# Squares that vanish on the high-spin state: the two half-filled orbitals of the triplet B[SiH] with its B–Si–H5 angle at 75°

The triplet BH₃Si (SMILES B[SiH]), with its B–Si–H5 angle set to 75°. Bond lengths in Å: B–Si 1.88; B–H3, B–H4 1.18; Si–H5 1.48. We keep 2 electrons in 2 localized ROHF/6-31G orbitals of the triplet, and freeze the other 20. Half filled in the mean field: 1 = π(B–Si), 2 = sp(Si).

H = Σ h_pq E_pq + ½ Σ (pq|rs) (E_pq E_rs − δ_qr E_ps), where E_pq = a†_p↑ a_q↑ + a†_p↓ a_q↓. It is defined by these rounded integrals, in millihartree, with h_pq = h_qp and (pq|rs) = (qp|rs) = (rs|pq). Any others are zero.
h11 = −611, h22 = −719
(11|11) = 335, (11|22) = 318, (22|22) = 413
(12|12) = 31

Proved bounds are rounded outwards. Means, estimates and other approximate numbers below are rounded one at a time, so a list of them can miss its exact total in the last digit, and one that shows as zero may just be small.

The determinant |↑↑⟩, with every spin up, is the only one with its spin, so it is an exact eigenstate. Its energy is E₀ = −611 − 719 + 318 − 31 = −1043. Is it the lowest state of 2 electrons, and by how much? The aim is to decide that by writing H − E₀ as a sum of squares |A|² = A†A with nothing left over.

Diagonalizing in floating point finds no lower state, so try to prove that there is none.

## Which squares can appear

The squares must add up to zero in this state, so each A must annihilate it. Write E12 for E_pq with p = 1 and q = 2, n1 = E11 and T12 = E12 + E21. The state has no singlet pair to remove and no room to add one, so P_pp = a_p↓ a_p↑ and P_pq = a_q↓ a_p↑ + a_p↓ a_q↑ annihilate it, and so do their adjoints. No electron can move either, so E_pq − δ_pq annihilates it too. Operators that remove a triplet pair don't, so the repulsion of triplet pairs has to be disposed of in some other way. Between the pairs pq and rs it is (pr|qs) − (ps|qr), with the lower triangle
12: 287

## Cancelling the triplet repulsion

Each electron has one partner, so for any symmetric matrix λ we may subtract λ(1) + λ(2) from the repulsion of every pair if we add λ to h. With one triplet pair, half its repulsion on the diagonal of λ cancels it:
λ11 = 143.5, λ22 = 143.5

What remains is H − E₀ = Σ M_xy P_x†P_y + f. Between the pairs pq and rs, M is half of (pr|qs) + (ps|qr) for the shifted repulsion:
P11: 48
P22: 31, 126
P12: 0, 0, 31
The one-electron part f vanishes in the high-spin state. With its highest level taken as zero, it is
f = 108 − 108 n2

## Paying for the one-electron part

Let N_s = Σ |P_pp|² + ½ Σ_{p<q} |P_pq|² count the singlet pairs. It equals (2 − S(S + 1))/2 for total spin S, and so does the same sum for the adjoints. Call the margin of a matrix the largest γ for which its quadratic form is still a sum of squares after subtracting γ N_s. It is the lowest eigenvalue between normalized pairs, which we round down and check exactly. M has the margin 37.1, but f favours pairing the electrons in its lowest eigenvectors, and has to be paid for first.

The squares of the adjoints supply one-electron terms. For different p, q and r,
P_pp P_pp† − P_pp† P_pp = 1 − n_p
P_pq P_pq† − P_pq† P_pq = 2 − n_p − n_q
P_pq P_pp† − P_pp† P_pq = −E_pq
So look for a symmetric Q with Σ Q_xy (P_y P_x† − P_x† P_y) = f, up to a multiple of the fixed number of electrons. Then what remains is Σ Q_xy P_y P_x† + Σ (M − Q)_xy P_x†P_y. The simplest solution pays for each level with its own P_pp, and for each hop with the P_pp of the lower of its two orbitals:
Q(P22, P22) = 108
Q has the margin 0 and M − Q has −1.5, so H − E₀ ≥ −1.5 N_s.

There are more unknowns than equations, so the other pairs can share the load. A numerical search for the largest total margin reaches about 11.4 (computed, not proved), and its rounded Q is
Q(P11, P11) = 5, Q(P22, P22) = 113, Q(P11, P22) = 24
Q has the margin −0.1 and M − Q has 11.4, so H − E₀ ≥ 11.3 N_s.

## Result

So it is proved that the multiplet with S = 1 is the only ground state of this Hamiltonian, as Hund's first rule would suggest, with the energy −1043 exactly, and that every other spin lies above it by at least the amount in the table. Only these orbitals take part, and they were optimized for one spin, so this doesn't settle the molecule's own spin.
The last column comes from diagonalizing in floating point, and isn't part of the proof.

| S | N_s | lower bound on its energy minus E₀ | computed |
| --- | --- | --- | --- |
| 0 | 1 | 11.3 | 11.4 |

# The same method for the two half-filled orbitals of the triplet B[SiH] with its B–Si–H5 angle at 95°

The triplet BH₃Si (SMILES B[SiH]), with its B–Si–H5 angle set to 95°. Bond lengths in Å: B–Si 1.88; B–H3, B–H4 1.18; Si–H5 1.48. We keep 2 electrons in 2 localized ROHF/6-31G orbitals of the triplet, and freeze the other 20. Half filled in the mean field: 1 = π(B–Si), 2 = sp(Si).

H = Σ h_pq E_pq + ½ Σ (pq|rs) (E_pq E_rs − δ_qr E_ps), where E_pq = a†_p↑ a_q↑ + a†_p↓ a_q↓. It is defined by these rounded integrals, in millihartree, with h_pq = h_qp and (pq|rs) = (qp|rs) = (rs|pq). Any others are zero.
h11 = −607, h22 = −694
(11|11) = 334, (11|22) = 315, (22|22) = 409
(12|12) = 29

The determinant |↑↑⟩, with every spin up, is the only one with its spin, so it is an exact eigenstate. Its energy is E₀ = −607 − 694 + 315 − 29 = −1015. Is it the lowest state of 2 electrons, and by how much? The aim is to decide that by writing H − E₀ as a sum of squares |A|² = A†A with nothing left over.

Diagonalizing in floating point finds no lower state, so try to prove that there is none.

## Which squares can appear

The state has no singlet pair to remove and no room to add one, so P_pp = a_p↓ a_p↑ and P_pq = a_q↓ a_p↑ + a_p↓ a_q↑ annihilate it, and so do their adjoints. Operators that remove a triplet pair don't, so the repulsion of triplet pairs has to be disposed of in some other way. Between the pairs pq and rs it is (pr|qs) − (ps|qr), with the lower triangle
12: 286

## Cancelling the triplet repulsion

Each electron has one partner, so for any symmetric matrix λ we may subtract λ(1) + λ(2) from the repulsion of every pair if we add λ to h. With one triplet pair, half its repulsion on the diagonal of λ cancels it:
λ11 = 143, λ22 = 143

What remains is H − E₀ = Σ M_xy P_x†P_y + f. Between the pairs pq and rs, M is half of (pr|qs) + (ps|qr) for the shifted repulsion:
P11: 48
P22: 29, 123
P12: 0, 0, 29
The one-electron part f vanishes in the high-spin state. With its highest level taken as zero, it is
f = 87 − 87 n2

## Paying for the one-electron part

Let N_s = Σ |P_pp|² + ½ Σ_{p<q} |P_pq|² count the singlet pairs. It equals (2 − S(S + 1))/2 for total spin S, and so does the same sum for the adjoints. M has the margin 38, but f favours pairing the electrons in its lowest eigenvectors, and has to be paid for first.

The simplest solution pays for each level with its own P_pp, and for each hop with the P_pp of the lower of its two orbitals:
Q(P22, P22) = 87
Q has the margin 0 and M − Q has 12.3, so H − E₀ ≥ 12.3 N_s.

A numerical search for the largest total margin reaches about 28.1 (computed, not proved), and its rounded Q is
Q(P11, P11) = 7, Q(P22, P22) = 94, Q(P11, P22) = 25
Q has the margin 0 and M − Q has 27.7, so H − E₀ ≥ 27.7 N_s.

## Result

So it is proved that the multiplet with S = 1 is the only ground state of this Hamiltonian, as Hund's first rule would suggest, with the energy −1015 exactly, and that every other spin lies above it by at least the amount in the table. Only these orbitals take part, and they were optimized for one spin, so this doesn't settle the molecule's own spin.
The last column comes from diagonalizing in floating point, and isn't part of the proof.

| S | N_s | lower bound on its energy minus E₀ | computed |
| --- | --- | --- | --- |
| 0 | 1 | 27.7 | 28.1 |

# The same method for the two half-filled orbitals of the triplet B[SiH] with its B–Si–H5 angle at 180°

The triplet BH₃Si (SMILES B[SiH]), with its B–Si–H5 angle set to 180°. It lies in the xy plane. Bond lengths in Å: B–Si 1.88; B–H3, B–H4 1.18; Si–H5 1.48. We keep 2 electrons in 2 localized ROHF/6-31G orbitals of the triplet, and freeze the other 20. Half filled in the mean field: 1 = πz(B–Si), 2 = p(Si).

H = Σ h_pq E_pq + ½ Σ (pq|rs) (E_pq E_rs − δ_qr E_ps), where E_pq = a†_p↑ a_q↑ + a†_p↓ a_q↓. It is defined by these rounded integrals, in millihartree, with h_pq = h_qp and (pq|rs) = (qp|rs) = (rs|pq). Any others are zero.
h11 = −594, h22 = −562
(11|11) = 324, (11|22) = 296, (22|22) = 351
(12|12) = 16

The determinant |↑↑⟩, with every spin up, is the only one with its spin, so it is an exact eigenstate. Its energy is E₀ = −594 − 562 + 296 − 16 = −876. Is it the lowest state of 2 electrons, and by how much? The aim is to decide that by writing H − E₀ as a sum of squares |A|² = A†A with nothing left over.

Diagonalizing in floating point finds no lower state, so try to prove that there is none.

## Which squares can appear

The state has no singlet pair to remove and no room to add one, so P_pp = a_p↓ a_p↑ and P_pq = a_q↓ a_p↑ + a_p↓ a_q↑ annihilate it, and so do their adjoints. Operators that remove a triplet pair don't, so the repulsion of triplet pairs has to be disposed of in some other way. Between the pairs pq and rs it is (pr|qs) − (ps|qr), with the lower triangle
12: 280

## Cancelling the triplet repulsion

Each electron has one partner, so for any symmetric matrix λ we may subtract λ(1) + λ(2) from the repulsion of every pair if we add λ to h. With one triplet pair, half its repulsion on the diagonal of λ cancels it:
λ11 = 140, λ22 = 140

What remains is H − E₀ = Σ M_xy P_x†P_y + f. Between the pairs pq and rs, M is half of (pr|qs) + (ps|qr) for the shifted repulsion:
P11: 44
P22: 16, 71
P12: 0, 0, 16
The one-electron part f vanishes in the high-spin state. With its highest level taken as zero, it is
f = 32 − 32 n1

## Paying for the one-electron part

Let N_s = Σ |P_pp|² + ½ Σ_{p<q} |P_pq|² count the singlet pairs. It equals (2 − S(S + 1))/2 for total spin S, and so does the same sum for the adjoints. M has the margin 32, but f favours pairing the electrons in its lowest eigenvectors, and has to be paid for first.

The simplest solution pays for each level with its own P_pp, and for each hop with the P_pp of the lower of its two orbitals:
Q(P11, P11) = 32
Q has the margin 0 and M − Q has 7.9, so H − E₀ ≥ 7.9 N_s.

A numerical search for the largest total margin reaches about 9.3 (computed, not proved), and its rounded Q is
Q(P11, P11) = 33, Q(P22, P22) = 1, Q(P11, P22) = 6
Q has the margin −0.1 and M − Q has 9.3, so H − E₀ ≥ 9.2 N_s.

## Result

So it is proved that the multiplet with S = 1 is the only ground state of this Hamiltonian, as Hund's first rule would suggest, with the energy −876 exactly, and that every other spin lies above it by at least the amount in the table. Only these orbitals take part, and they were optimized for one spin, so this doesn't settle the molecule's own spin.
The last column comes from diagonalizing in floating point, and isn't part of the proof.

| S | N_s | lower bound on its energy minus E₀ | computed |
| --- | --- | --- | --- |
| 0 | 1 | 9.2 | 9.3 |

# The same method for the three half-filled orbitals of ZnS⁺ at 2.30 Å, taken as a quartet

ZnS⁺, with its nuclei 2.30 Å apart along z. We keep 3 electrons in 3 localized ROHF/def2-SVP orbitals of the quartet, and freeze the other 42. Half filled in the mean field: 1 = px(S), 2 = py(S), 3 = s(Zn).

H = Σ h_pq E_pq + ½ Σ (pq|rs) (E_pq E_rs − δ_qr E_ps), where E_pq = a†_p↑ a_q↑ + a†_p↓ a_q↓. It is defined by these rounded integrals, in millihartree, with h_pq = h_qp and (pq|rs) = (qp|rs) = (rs|pq). Any others are zero.
h11 = −1353, h22 = −1353, h33 = −910
(11|11) = 489, (11|22) = 435, (11|33) = 203, (22|22) = 489, (22|33) = 203, (33|33) = 336
(12|12) = 27, (13|13) = 4, (23|23) = 4

The determinant |↑↑↑⟩, with every spin up, is the only one with its spin, so it is an exact eigenstate. Its energy is E₀ = −1353 − 1353 − 910 + 435 + 203 + 203 − 27 − 4 − 4 = −2810. Is it the lowest state of 3 electrons, and by how much? The aim is to decide that by writing H − E₀ as a sum of squares |A|² = A†A with nothing left over.

Diagonalizing in floating point finds no lower state, so try to prove that there is none.

## Which squares can appear

The state has no singlet pair to remove and no room to add one, so P_pp = a_p↓ a_p↑ and P_pq = a_q↓ a_p↑ + a_p↓ a_q↑ annihilate it, and so do their adjoints. Operators that remove a triplet pair don't, so the repulsion of triplet pairs has to be disposed of in some other way. Between the pairs pq and rs it is (pr|qs) − (ps|qr), with the lower triangle
12: 408
13: 0, 199
23: 0, 0, 199

## Cancelling the triplet repulsion

Each electron has two partners, so for any symmetric matrix λ we may subtract λ(1) + λ(2) from the repulsion of every pair if we add 2 λ to h. With three orbitals, λ has just as many elements as the triplet matrix, and cancels it exactly. The diagonal needs λ_pp + λ_qq = (pp|qq) − (pq|pq), and the rest λ_pq = (pq|rr) − (pr|rq), where r is the third orbital:
λ11 = 204, λ22 = 204, λ33 = −5

What remains is H − E₀ = Σ M_xy P_x†P_y + f. Between the pairs pq and rs, M is half of (pr|qs) + (ps|qr) for the shifted repulsion:
P11: 81
P22: 27, 81
P33: 4, 4, 346
P12: 0, 0, 0, 27
P13: 0, 0, 0, 0, 4
P23: 0, 0, 0, 0, 0, 4
The one-electron part f vanishes in the high-spin state. With its highest level taken as zero, it is
f = 50 − 25 n1 − 25 n2

## Paying for the one-electron part

Let N_s = Σ |P_pp|² + ½ Σ_{p<q} |P_pq|² count the singlet pairs. It equals (3.75 − S(S + 1))/2 for total spin S, and so does the same sum for the adjoints. M has the margin 8, but f favours pairing the electrons in its lowest eigenvectors, and has to be paid for first.

For different p, q and r,
P_pp P_pp† − P_pp† P_pp = 1 − n_p
P_pq P_pq† − P_pq† P_pq = 2 − n_p − n_q
P_pq P_pp† − P_pp† P_pq = −E_pq
P_rq P_rp† − P_rp† P_rq = −E_pq
The simplest solution pays for each level with its own P_pp, and for each hop with the P_pp of the lower of its two orbitals:
Q(P11, P11) = 25, Q(P22, P22) = 25
Q has the margin 0 and M − Q has 8, so H − E₀ ≥ 8 N_s.

A numerical search for the largest total margin reaches about 8.0 (computed, not proved), and its rounded Q gains nothing over the simplest solution, so we keep the simplest one.

## Result

So it is proved that the multiplet with S = 3/2 is the only ground state of this Hamiltonian, as Hund's first rule would suggest, with the energy −2810 exactly, and that every other spin lies above it by at least the amount in the table. Only these orbitals take part, and they were optimized for one spin, so this doesn't settle the molecule's own spin.
The last column comes from diagonalizing in floating point, and isn't part of the proof.

| S | N_s | lower bound on its energy minus E₀ | computed |
| --- | --- | --- | --- |
| 1/2 | 1.5 | 12 | 12.0 |

# The same method for the three half-filled orbitals of VS at 2.95 Å, taken as a quartet

VS, with its nuclei 2.95 Å apart along z. We keep 3 electrons in 3 localized ROHF/def2-SVP orbitals of the quartet, and freeze the other 36. Half filled in the mean field: 1 = dz²(V), 2 = dxy(V), 3 = dx²−y²(V).

H = Σ h_pq E_pq + ½ Σ (pq|rs) (E_pq E_rs − δ_qr E_ps), where E_pq = a†_p↑ a_q↑ + a†_p↓ a_q↓. It is defined by these rounded integrals, in millihartree, with h_pq = h_qp and (pq|rs) = (qp|rs) = (rs|pq). Any others are zero.
h11 = −1865, h22 = −1872, h33 = −1872
(11|11) = 739, (11|22) = 678, (11|33) = 678, (22|22) = 742, (22|33) = 711, (33|33) = 742
(12|12) = 35, (13|13) = 35, (23|23) = 16

The determinant |↑↑↑⟩, with every spin up, is the only one with its spin, so it is an exact eigenstate. Its energy is E₀ = −1865 − 1872 − 1872 + 678 + 678 + 711 − 35 − 35 − 16 = −3628. Is it the lowest state of 3 electrons, and by how much? The aim is to decide that by writing H − E₀ as a sum of squares |A|² = A†A with nothing left over.

Diagonalizing in floating point finds no lower state, so try to prove that there is none.

## Which squares can appear

The state has no singlet pair to remove and no room to add one, so P_pp = a_p↓ a_p↑ and P_pq = a_q↓ a_p↑ + a_p↓ a_q↑ annihilate it, and so do their adjoints. Operators that remove a triplet pair don't, so the repulsion of triplet pairs has to be disposed of in some other way. Between the pairs pq and rs it is (pr|qs) − (ps|qr), with the lower triangle
12: 643
13: 0, 643
23: 0, 0, 695

## Cancelling the triplet repulsion

Each electron has two partners, so for any symmetric matrix λ we may subtract λ(1) + λ(2) from the repulsion of every pair if we add 2 λ to h. The diagonal needs λ_pp + λ_qq = (pp|qq) − (pq|pq), and the rest λ_pq = (pq|rr) − (pr|rq), where r is the third orbital:
λ11 = 295.5, λ22 = 347.5, λ33 = 347.5

What remains is H − E₀ = Σ M_xy P_x†P_y + f. Between the pairs pq and rs, M is half of (pr|qs) + (ps|qr) for the shifted repulsion:
P11: 148
P22: 35, 47
P33: 35, 16, 47
P12: 0, 0, 0, 35
P13: 0, 0, 0, 0, 35
P23: 0, 0, 0, 0, 0, 16
The one-electron part f vanishes in the high-spin state. With its highest level taken as zero, it is
f = 97 − 97 n1

## Paying for the one-electron part

Let N_s = Σ |P_pp|² + ½ Σ_{p<q} |P_pq|² count the singlet pairs. It equals (3.75 − S(S + 1))/2 for total spin S, and so does the same sum for the adjoints. M has the margin 31, but f favours pairing the electrons in its lowest eigenvectors, and has to be paid for first.

The simplest solution pays for each level with its own P_pp, and for each hop with the P_pp of the lower of its two orbitals:
Q(P11, P11) = 97
Q has the margin 0 and M − Q has 7.1, so H − E₀ ≥ 7.1 N_s.

A numerical search for the largest total margin reaches about 31.0 (computed, not proved), and its rounded Q is
Q(P11, P11) = 80, Q(P22, P22) = 2, Q(P33, P33) = 2, Q(P12, P12) = 19, Q(P13, P13) = 19, Q(P11, P22) = 12, Q(P11, P33) = 12, Q(P22, P33) = 2
Q has the margin 0 and M − Q has 30.6, so H − E₀ ≥ 30.6 N_s.

## Result

So it is proved that the multiplet with S = 3/2 is the only ground state of this Hamiltonian, as Hund's first rule would suggest, with the energy −3628 exactly, and that every other spin lies above it by at least the amount in the table. Only these orbitals take part, and they were optimized for one spin, so this doesn't settle the molecule's own spin.
The last column comes from diagonalizing in floating point, and isn't part of the proof.

| S | N_s | lower bound on its energy minus E₀ | computed |
| --- | --- | --- | --- |
| 1/2 | 1.5 | 45.9 | 66.0 |